Completing the square for HeH₃⁴⁺ as a fork

Nucleus 1 (charge 2) is at (0,0,0); nuclei 2,3 (charge 1) are at height z = 2, 1.25 from the z axis, at azimuths 0° and 180°; nucleus 4 (charge 1) is at (0,0,−2.5). They are held fixed. An electron in ℝ³, at distances r₁, …, r₄ from them, has H = −½Δ − 2/r₁ − 1/r₂ − 1/r₃ − 1/r₄ in atomic units. We bound its ground energy E from below by an inequality that holds point by point.

Bounds are rounded outwards (lower ones down, upper ones up). Gaps, and the percentages of them closed, come from the printed numbers.

For any real vector field F, ‖∇ψ + Fψ‖² ≥ 0 shows that E is at least the infimum of W = V + ½div F − ½|F|², V being H's potential. With unit vectors uᵢ pointing away from the nuclei, div uᵢ = 2/rᵢ. So F = 2u₁ + u₂ + u₃ + u₄ cancels V exactly, but reaches |F| = 5 far away and proves only E ≥ −12.5.

The point group C₂v makes the sites within {2,3} equivalent. The distances are
site | to 1 | to 2 | to 3 | to 4
1 | 0 | 2.36 | 2.36 | 2.5
2 | 2.36 | 0 | 2.5 | 4.67
4 | 2.5 | 4.67 | 4.67 | 0

Keep those cusps but let F = Σ fᵢuᵢ weaken with tᵢ = rᵢ/(rᵢ + 2.5). Then V + ½div F = Σ [(fᵢ − Zᵢ)/rᵢ + ½uᵢ·∇fᵢ], Zᵢ being the charges. Tuning the coefficients, and then searching among round ones nearby, gives
f₁ = 2 − 0.4t₁ + 4.3t₁² + 4.9t₁(t₂+t₃) + 3.1t₁t₄,
f₂ = 1 − 3.7t₂ − 3.7t₂² + 1.2t₂t₁ − 0.2t₂t₃ + 0.9t₂t₄,
f₄ = 1 − 4.6t₄ − 5.1t₄² + 1.4t₄t₁,
and the others by symmetry. Far away every t is 1, so Σ fᵢ = 18.8 + 2×(−4.5) + (−7.3) = 2.5 and W = −3.125. At some nearer points, in floating point, with W from the two rounded columns before it:
point | all tᵢ | all fᵢ | V + ½div F | ½F² | W
centroid | 0.13 0.45 0.45 0.53 | 2.81 −1.17 −1.17 −2.82 | −1.553 | 1.708 | −3.261
midway 1–2 | 0.32 0.32 0.46 0.59 | 4.12 −0.30 −1.09 −3.20 | −2.008 | 0.964 | −2.972
midway 2–3 | 0.44 0.33 0.33 0.64 | 5.01 −0.30 −0.30 −3.66 | −2.146 | 0.904 | −3.050
midway 1–4 | 0.33 0.58 0.58 0.33 | 4.59 −2.07 −2.07 −0.94 | −1.619 | 1.403 | −3.022
midway 2–4 | 0.21 0.48 0.54 0.48 | 3.49 −1.37 −1.75 −2.27 | −1.243 | 2.093 | −3.336
At a nucleus W stays finite, but can depend on the direction of approach: −3.26 ± 0.02 at 1, −2.98 ± 0.33 at 2 and −2.90 ± 0.38 at 4. The lowest value that a search finds is −3.347, at the distances 0.93, 2.5, 3.2, 2.2 from the nuclei. Points prove nothing between them, so interval arithmetic covers space, up to symmetry, with about 700000 boxes, and proves W ≥ −3.348 in all of them and beyond. Hence E ≥ −3.348.

W is concave in the coefficients, so tuning them is a convex problem. The proved floors below come from unrounded coefficients, tuned with a penalty on their size and a margin far away to spare boxes; the last column is the optimum without those, on sample points and uncertified. If ten million boxes give no proof, the penalty is raised, and the table counts only the last try. Gaps are measured from the top of −3.264 ≤ E ≤ −3.240, which 15 Sturmian shells give in 3.9 s.
terms in fᵢ | coefficients | E ≥ | gap/(−E) | boxes | time | optimum
tᵢ | 3 | −4.44 | 37% | 3000 | 0.8 s | −4.40
up to tᵢ² | 6 | −3.94 | 22% | 40000 | 0.6 s | −3.91
up to tᵢ⁴ | 12 | −3.43 | 5.9% | 100000 | 1.2 s | −3.34
up to tᵢ², tᵢtⱼ | 13 | −3.309 | 2.1% | 4000000 | 17 s | −3.307
up to tᵢ³, tᵢtⱼ | 16 | −3.304 | 2.0% | 9000000 | 34 s | −3.303
up to tᵢ⁴, tᵢtⱼ, tᵢ²tⱼ, tᵢtⱼ² | 33 | −3.275 | 1.1% | 1000000 | 10 s | −3.259

From the optimum −3.91, two more powers of tᵢ close 85% of the gap, and the products tᵢtⱼ instead close 90%. Leaving out one product and its symmetric partners lowers the optimum −3.307 to −3.352 for t₁t₂ (2.36 apart), −3.343 for t₁t₄ (2.5 apart), −3.326 for t₂t₄ (4.67 apart) and −3.325 for t₂t₃ (2.5 apart).